Handy–Bessis bounds for the potential 0.25r + r⁴ (four dimensions, ℓ = 1)

A particle in four dimensions has H = ½p² + V(r), with V = 0.25r + r⁴ and ħ = m = 1. Its angular momentum is ℓ = 1. Bound the lowest level of this sector, E₀.

Bounds, including derived ones, are rounded outwards (lower ones down, upper ones up). Widths and widening factors come from the printed numbers.

The reduced radial function u obeys −0.5u″ + Uu = Eu, with U = 1.875r⁻² + 0.25r + r⁴, and vanishes at the origin like r^(5/2). The lowest state has no node, so μₜ = ∫rᵗ Gu dr, with G = r^(5/2), are the moments of a positive measure. For a test function Gh, (H − E)Gh = GR with
  R = −0.5h″ − 2.5r⁻¹h′ + (r⁴ + 0.25r − E)h.
At E = E₀, ∫GRu dr = 0. Taking h = rᵗ gives
  μₜ₊₄ + 0.25μₜ₊₁ − Eμₜ − 0.5t(t + 4)μₜ₋₂ = 0
With μ₀ = 1, in terms of E, μ₁, μ₋₁, μ₂ and μ₃,
  μ₄ = E − 0.25μ₁
  μ₅ = Eμ₁ + 2.5μ₋₁ − 0.25μ₂
  μ₆ = 6 + Eμ₂ − 0.25μ₃
  μ₇ = (−4E + 169μ₁ + 16Eμ₃)/16

Their Hankel matrix must be positive, also when weighted by r⁻¹. For instance,
  μ₂μ₄ − μ₃² = Eμ₂ − 0.25μ₁μ₂ − μ₃² ≥ 0
  μ₃μ₅ − μ₄² = (−16E² + 8Eμ₁ − μ₁² + 16Eμ₁μ₃ − 4μ₂μ₃ + 40μ₃μ₋₁)/16 ≥ 0
Where that fails, some h has R > 0, which the integral above forbids at E₀. At E = 4.6,
  h = r² − 4r + 4.1
  h′ = 2r − 4
  h″ = 2
  R = r⁶ − 4r⁵ + 4.1r⁴ + 0.25r³ − 5.6r² + 19.425r − 24.86 + 10r⁻¹
R is positive for r > 0, with minimum 0.18 at r ≈ 1.97. As h > 0 too, the local energy E + R/h exceeds E, and E₀ > 4.6 (Barta).
At E = 7.3,
  h = r⁴ − 5.4r³ + 9r² − 2.8r − 3.07
  h′ = 4r³ − 16.2r² + 18r − 2.8
  h″ = 12r² − 32.4r + 18
  R = r⁸ − 5.4r⁷ + 9r⁶ − 2.55r⁵ − 11.72r⁴ + 41.67r³ − 82.4r² + 76.3725r − 31.589 + 7r⁻¹
R is positive for r > 0, with minimum 0.028 at r ≈ 1.43. Here h changes sign at r ≈ 1.70. Kept only where h < 0, so that hR < 0, the test function is a trial state of energy below E, so E₀ < 7.3.
The table has the best bounds found as more moments are used, each with an exactly checked h. Diagonalization guides the search for E. The interval's width is relative to the first excitation energy in this sector, E₁ − E₀ ≈ 5.94.

moments up to | matrix size | E₀ | width | seconds
r⁴ | 3 | ≥ −0.1 | — | 0.04
r⁶ | 4 | ≥ 4.9 | — | 0.05
r⁸ | 5 | [5.2, 6.9] | 0.29 | 0.06
r¹⁰ | 6 | [5.74, 6.06] | 0.054 | 0.09
r¹² | 7 | [5.864, 5.924] | 0.010 | 0.1
r¹⁴ | 8 | [5.882, 5.8932] | 0.0019 | 0.1
r¹⁶ | 9 | [5.8883, 5.8903] | 3.4×10⁻⁴ | 0.2
r²⁰ | 11 | [5.889013, 5.88909] | 1.3×10⁻⁵ | 0.2
r²⁴ | 13 | [5.88902835, 5.8890311] | 4.6×10⁻⁷ | 0.4
r²⁸ | 15 | [5.88902876, 5.88902885] | 1.5×10⁻⁸ | 0.5

With moments up to r¹⁰: leaving out the matrix weighted by r⁻¹ widens the interval to [3.2, 8.7], by a factor of 17. Any positive factor may multiply both the measure and the test function, which changes the recursion. With moments up to r¹⁰, and factors scaled to the diagonalized state's size:

factor | E₀ | width
exp(−r) | [5.83, 6.09] | 0.044
exp(−3r) | [5.77, 5.99] | 0.037
exp(−7r) | [5.62, 6.19] | 0.096
exp(−0.5r²) | [5.863, 5.926] | 0.011
exp(−1.3r²) | [5.8872, 5.905] | 0.0030
exp(−3r²) | [−7.9, 6.4] | 2.4

With the factor exp(−1.3r²),
  R = −0.5h″ + (2.6r − 2.5r⁻¹)h′ + (r⁴ − 3.38r² + 0.25r + 7.8 − E)h
  μₜ₊₄ − 3.38μₜ₊₂ + 0.25μₜ₊₁ + [2.6(t + 3) − E]μₜ − 0.5t(t + 4)μₜ₋₂ = 0
At E = 5.76,
  h = r⁴ − 7r³ + 14r² − 8r + 10
  h′ = 4r³ − 21r² + 28r − 8
  h″ = 12r² − 42r + 28
  R = r⁸ − 7r⁷ + 10.62r⁶ + 15.91r⁵ − 26.63r⁴ − 38.34r³ + 49.56r² + 38.88r − 63.6 + 20r⁻¹
R is positive for r > 0, with minimum 0.14 at r ≈ 1.20. Also h > 0, so E₀ > 5.76.
At E = 5.93,
  h = r⁴ − r³ − 1.3r² − 0.4r − 6
  h′ = 4r³ − 3r² − 2.6r − 0.4
  h″ = 12r² − 6r − 2.6
  R = r⁸ − r⁷ − 4.68r⁶ + 3.23r⁵ + 10.414r⁴ − 8.643r³ − 5.011r² + 7.212r − 3.42 + r⁻¹
R is positive for r > 0, with minimum 0.014 at r ≈ 0.844. Here h changes sign at r ≈ 2.22, so E₀ < 5.93.

moments up to | E₀ with this factor | width | seconds
r⁴ | ≥ 5.2 | — | 0.04
r⁶ | [5.49, 6.39] | 0.15 | 0.07
r⁸ | [5.79, 5.919] | 0.022 | 0.08
r¹⁰ | [5.8872, 5.905] | 0.0030 | 0.1
r¹² | [5.8872, 5.88946] | 3.8×10⁻⁴ | 0.1
r¹⁴ | [5.88890, 5.88916] | 4.4×10⁻⁵ | 0.1
r¹⁶ | [5.889018, 5.889053] | 5.9×10⁻⁶ | 0.2
r²⁰ | [5.88902871, 5.88902924] | 8.9×10⁻⁸ | 0.3

Together, these bounds put E₀ in [5.88902876, 5.88902885]. E₀ is concave in the coefficient of r in V, with slope ⟨r⟩. The same method gives E₀ ≥ 5.7833623 at 0.15 and E₀ ≥ 5.9944172 at 0.35. The chords to E₀ ≤ 5.88902885 at 0.25 put ⟨r⟩ in [1.0538, 1.0567], and diagonalization gives 1.0553.

Perturbation theory about the Coulomb potential −7.5/r, whose lowest state is r^(5/2) exp(−3r), multiplies that state by 1 + h₁ + h₂ + …, with
  h₁ = (1080r − 155r² − 80r³ − 45r⁴ − 24r⁵)/360
  h₂ = (238791175r² − 40743500r³ − 10454850r⁴ − 2247000r⁵ + 333690r⁶ + 4916160r⁷ + 1694385r⁸ + 509040r⁹ + 108864r¹⁰)/48988800
Its partial sums, of the terms as rounded, compare with the best bounds on E₀ as follows.

order | energy term | sum | (sum − nearer bound)/(E₁ − E₀)
0 and 1 | 85/12 ≈ 7.08 | 7.08 | 0.20
2 | ≈ −6.75 | 0.33 | −0.94
3 | ≈ 147.80 | 148.13 | 24

Let E* be the lowest level for ℓ = 2. With test functions r^(7/2) exp(−1.3r²) h,
  R = −0.5h″ + (2.6r − 3.5r⁻¹)h′ + (r⁴ − 3.38r² + 0.25r + 10.4 − E)h
  μₜ₊₄ − 3.38μₜ₊₂ + 0.25μₜ₊₁ + [2.6(t + 4) − E]μₜ − 0.5t(t + 6)μₜ₋₂ = 0
  μ₄ = −10.4 + E − 0.25μ₁ + 3.38μ₂
  μ₅ = −13μ₁ + Eμ₁ + 3.5μ₋₁ − 0.25μ₂ + 3.38μ₃
  μ₆ = (−135760 + 16900E − 4225μ₁ − 20878μ₂ + 5000Eμ₂ − 1250μ₃)/5000
At E = 8.3,
  h = r⁴ − 6r³ + 11r² − 7.3r + 5.8
  h′ = 4r³ − 18r² + 22r − 7.3
  h″ = 12r² − 36r + 22
  R = r⁸ − 6r⁷ + 7.62r⁶ + 13.23r⁵ − 20.38r⁴ − 31.976r³ + 38.871r² + 48.14r − 75.82 + 25.55r⁻¹
R is positive for r > 0, with minimum 0.015 at r ≈ 1.38. Also h > 0, so E* > 8.3.
At E = 8.8,
  h = r² − 2.4r
  h′ = 2r − 2.4
  h″ = 2
  R = r⁶ − 2.4r⁵ − 3.38r⁴ + 8.362r³ + 6.2r² − 10.08r − 8 + 8.4r⁻¹
R is positive for r > 0, with minimum 0.095 at r ≈ 1.03. Here h changes sign at r ≈ 2.40, so E* < 8.8.
Moments up to r²⁰ put E* in [8.38758035, 8.38758091], and E* − E₀ in [2.49855150, 2.49855215].